Local-energy lower bounds in the M = 0⁺ sector of charges −2, −3, +5 with masses 3, 1, 12 in a plane

Particles 1, 2 and 3 have charges −2, −3, +5 and masses 3, 1, 12, and move in a continuous plane, with 1/r potentials. With ħ = 1,
H = p₁²/6 + p₂²/2 + p₃²/24 − 10/r₁ − 15/r₂ + 6/r₁₂,
where r₁ and r₂ are measured from particle 3 and p₃ = −p₁ − p₂.
The M = 0⁺ sector has angular momentum 0 and even parity under reflection. Its continuum starts at E∞ = −480, the 1s energy of the pair (1, 3), whose reduced mass is 2.4. Bound the bottom E₁ of its spectrum from below without knowing any higher level, with gaps relative to the binding energy B = E∞ − E₁.

Bounds and the final range are rounded outwards (lower ends down, upper ends up). Gaps come from the printed numbers.

Barta's inequality. Take φ = exp(−S), which needn't be normalizable. Writing ψ = φf gives ⟨H⟩ = ∫ |φ|² Σᵢ|∇ᵢf|²/(2mᵢ) + ⟨Hφ/φ⟩, so E₁ is at least the infimum of the local energy Hφ/φ = V + Σᵢ(ΔᵢS − |∇ᵢS|²)/(2mᵢ). The poles of the potential V cancel if S's slope in each distance is exactly that pair's reduced mass times its attraction, divided by ½ (in a plane), here 2.4 × 10/0.5, (12/13) × 15/0.5 and −0.75 × 6/0.5. That gives S₀ = 48r₁ + (360/13)r₂ − 9r₁₂ and, with θᵢ the angle at particle i,
Hφ/φ = −12342/13 + 144 cos θ₁ + (3240/13) cos θ₂ − (1440/13) cos θ₃.
This is least on a straight line, since a stationary triangle would need all three cosines' coefficients to share a strict sign. With particle 1, 2 or 3 in the middle it is −12414/13, −15150/13 or −5790/13, so E₁ ≥ −15150/13. Dropping the repulsion and p₃² gives −1050, which is better. From above, 140 Hylleraas terms give E₁ ≤ −678.98, which sets the scale B ≈ 199.0.

Cubic corrections. Take S = S₀ + P/(ℓ² + r₁² + r₂²) with ℓ = 0.07, where the cubic P leaves those slopes unchanged wherever two particles meet. Hφ/φ is concave in P, so the best P solves a convex problem. Its terms were dropped one at a time, always the one least missed on a sample of triangles. The table admits them in the reverse order, and gives the best bound so far:
term added | E₁ ≥ | gap/B
r₁(r₂² − r₁₂²) | −15150/13 | 2.4
r₁₂² | −1019 | 1.7
r₂³ | −933 | 1.3
r₁³ | −912 | 1.2
r₁₂³ | −891 | 1.1
r₂(r₁² − r₁₂²) | −870 | 0.96
[r₁r₂(r₁ + r₂ − r₁₂) + r₁₂(r₁² + r₂²)/2] | −846 | 0.84
r₁₂(r₁² − r₂²) | −846 | 0.84
r₂² | −840 | 0.81
r₁² | −840 | 0.81
With all the terms, ℓ = 0.01 gives −923, ℓ = 0.03 gives −869 and ℓ = 0.2 gives −876.

Certificates. Clearing denominators turns Hφ/φ − E into a polynomial of degree 11, and its Bernstein coefficients are checked to be nonnegative on boxes of size and shape that cover all triangles, however large. With P's coefficients rounded, which can cost a little,
P = 0.27r₁₂² − 7.2r₁(r₂² − r₁₂²) proves E₁ ≥ −1020;
P = 0.5r₁₂² − 5.3r₂³ − 4r₁(r₂² − r₁₂²) proves E₁ ≥ −935;
P = 0.28r₂² + 0.51r₁₂² − 19r₁³ − 14r₂³ − 5.9r₁₂³ − 6r₁(r₂² − r₁₂²) − 12r₂(r₁² − r₁₂²) + 5.1r₁₂(r₁² − r₂²) + 10[r₁r₂(r₁ + r₂ − r₁₂) + r₁₂(r₁² + r₂²)/2] proves E₁ ≥ −849. On a few triangles, the local energy of S₀ compares as follows with that for the last P, whose three parts use the unrounded slopes:
r₁, r₂, r₁₂ | Hφ/φ for S₀ | S's three slopes | V | terms linear in S | quadratic term | Hφ/φ
0.02, 0.1, 0.12 | −445 | 49.0, 11.5, 1.94 | −600.0 | 527.3 | −580.7 | −653.4
0.04, 0.02, 0.02 | −1165 | 37.8, 27.5, −3.11 | −700 | 886 | −846 | −660
0.04, 0.06, 0.08 | −605 | 42.6, 18.6, 2.26 | −425.0 | 236.5 | −611.4 | −799.9
0.04, 0.2, 0.2 | −702 | 50.0, 9.45, 1.41 | −295 | 282 | −589 | −602
0.06, 0.08, 0.1 | −664 | 40.0, 16.8, 2.86 | −294 | 130 | −552 | −716
0.08, 0.1, 0.02 | −955 | 38.5, 20.6, −5.99 | 25 | −19 | −582 | −576
0.1, 0.04, 0.08 | −966 | 28.6, 27.7, 3.24 | −400 | 430 | −637 | −607
0.12, 0.16, 0.2 | −664 | 40.1, 14.7, 2.20 | −147 | 48 | −499 | −598

What holds the cubic bound down at ℓ = 0.07. The dual optimum (uncertified) is a distribution over the triangles where Hφ/φ is least. Each row merges nearby triangles and shows the heaviest:
weight | r₁, r₂, r₁₂
42% | 0.0371, 0.0427, 0.0718
18% | ≈ 0, 0.0365, 0.0365 (flat)
18% | 0.0142, 0.0142, ≈ 0 (flat)
12% | infinitely large, as 1.00 : 1.00 : ≈ 0 (flat)
5% | 0.0300, ≈ 0, 0.0300 (flat)
5% | infinitely large, as 1.00 : ≈ 0 : 1.00 (flat)
< 1% | all others

Higher degrees. Take S = S₀ + P/(ℓ² + r₁² + r₂²)ⁿ, with P of degree 2n + 1 and ℓ from a coarse scan:
n | coefficients | ℓ | E₁ ≥ | gap/B | seconds
1 | 10 | 0.07 | −840 | 0.81 | 0.8
2 | 40 | 0.03 | −710.4 | 0.16 | 4
3 | 98 | 0.02 | −686.51 | 0.038 | 20
So −686.51 ≤ E₁ ≤ −678.98. The binding energy lies between 198.98 and 206.51.